A sum of squares for a compass model in a field on an infinite comb

Each site has a spin ½ with Pauli matrices X, Y, Z, and a string is a product of these. H is the sum of h over all shifts of the site numbers by multiples of 2. Enclose the ground-state energy per cell, e₀, for
  h = 3Z₁Z₂ + 3X₁X₃ − Y₁ − Y₂

Bounds are rounded outwards (lower ones down, upper ones up). Unless stated otherwise, percentages come from the rounded numbers as printed.

Giving each term its own lowest eigenvalue, e₀ ≥ −8. The aim is to write the energy as a constant plus squares A†A, whose means cannot be negative. H is unchanged by shifts. Average the ground state over them, and write ≃ between operators that then have equal means. In A†A, two strings with real coefficients leave a cross term only if they commute, and a relative factor i reverses that. Take
  A₁ = 8 + 10Z₃Z₄ + 4X₃X₅ − Y₃ + 2iZ₁X₃ + 6iZ₃X₄ + iY₁Z₂X₃
    A₁†A₁ = 222 + 160Z₃Z₄ + 64X₃X₅ − 16Y₃ − 40Z₁Y₃Z₄ − 120Y₄ − 20Y₁Z₂Y₃Z₄ + 48Y₃X₄X₅ − 4Z₁Z₃ + 12X₃X₄ − 2Y₁Z₂Z₃ ≃ 222 + 160Z₁Z₂ + 64X₁X₃ − 16Y₁ − 40Z₁Y₃Z₄ − 120Y₂ − 20Y₁Z₂Y₃Z₄ + 48Y₁X₂X₃ − 4Z₁Z₃ + 12X₁X₂ − 2Y₁Z₂Z₃
  A₂ = 8 + 8X₁X₃ − 2Y₁ − 3iZ₁X₂ − 2iX₁Z₃ − 5iX₁Y₃Z₄
    A₂†A₂ = 170 + 128X₁X₃ − 32Y₁ − 48Y₁X₂X₃ − 32Y₃ + 80Z₃Z₄ − 12X₁X₂ + 8Z₁Z₃ + 20Z₁Y₃Z₄ ≃ 170 + 128X₁X₃ − 64Y₁ − 48Y₁X₂X₃ + 80Z₁Z₂ − 12X₁X₂ + 8Z₁Z₃ + 20Z₁Y₃Z₄
  A₃ = 4X₁ + 4X₃ − iZ₁ − iY₁Z₂ − 2iY₃Z₄
    A₃†A₃ = 38 + 32X₁X₃ − 8Y₁ + 8Z₁Z₂ + 16Z₃Z₄ + 4Z₁Y₃Z₄ + 4Y₁Z₂Y₃Z₄ ≃ 38 + 32X₁X₃ − 8Y₁ + 24Z₁Z₂ + 4Z₁Y₃Z₄ + 4Y₁Z₂Y₃Z₄
Let W = A₁†A₁ + A₂†A₂ + 5A₃†A₃, and compare it with the energy term by term:
operator | coefficient in W | in 120h
Z₁Z₂ | 160 + 80 + 5·24 = 360 | 360
X₁X₃ | 64 + 128 + 5·32 = 352 | 360
Y₁ | −16 − 64 + 5·(−8) = −120 | −120
Y₂ | −120 | −120
Z₁Y₃Z₄ | −40 + 20 + 5·4 = 0 | 0
Y₁Z₂Y₃Z₄ | −20 + 5·4 = 0 | 0
Y₁X₂X₃ | 48 − 48 = 0 | 0
Z₁Z₃ | −4 + 8 = 4 | 0
X₁X₂ | 12 − 12 = 0 | 0
Y₁Z₂Z₃ | −2 | 0
1 | 222 + 170 + 5·38 = 582 | 0
So 120h ≃ W − 582 + 8X₁X₃ − 4Z₁Z₃ + 2Y₁Z₂Z₃. As ⟨W⟩ ≥ 0 and no string's mean exceeds 1 in size, e₀ ≥ (−582 − 8 − 4 − 2)/120 = −149/30 ≥ −4.9667.

For an upper bound, take these blocks side by side (unnormalized, with Z = 1 on ↑), repeated every four sites:
  (4 + i)|↑↑⟩ + (−1 + 6i)|↑↓⟩ − 6|↓↑⟩ − 4i|↓↓⟩ on sites 1 and 2, with ⟨X₁⟩ = −48/53, ⟨Y₁⟩ = 10/53, ⟨Y₂⟩ = 49/53, ⟨Z₁Z₂⟩ = −20/53
  (4 − i)|↑↑⟩ + (1 + 6i)|↑↓⟩ + 6|↓↑⟩ + 4i|↓↓⟩ on sites 3 and 4, with ⟨X₃⟩ = 48/53, ⟨Y₃⟩ = 10/53, ⟨Y₄⟩ = 49/53, ⟨Z₃Z₄⟩ = −20/53
A term's mean is the product of its parts' means in the blocks. The terms of h and of its shift by 2 give e₀ ≤ [3·(−20/53) + 3·(−48/53)·(48/53) − 10/53 − 49/53 + 3·(−20/53) + 3·(48/53)·(−48/53) − 10/53 − 49/53]/2 ≤ −4.7059.

Hence −4.9667 ≤ e₀ ≤ −4.7059, a gap of 5.5% of the trial energy's depth below the spectrum's mean (at 0). A ring of 12 sites gives −4.748 (uncertified). Of the unrounded lower bound's slack in that ring, in shares rounded to add up, the squares in turn hold 24%, 21%, 25%, and the leftover terms 30%.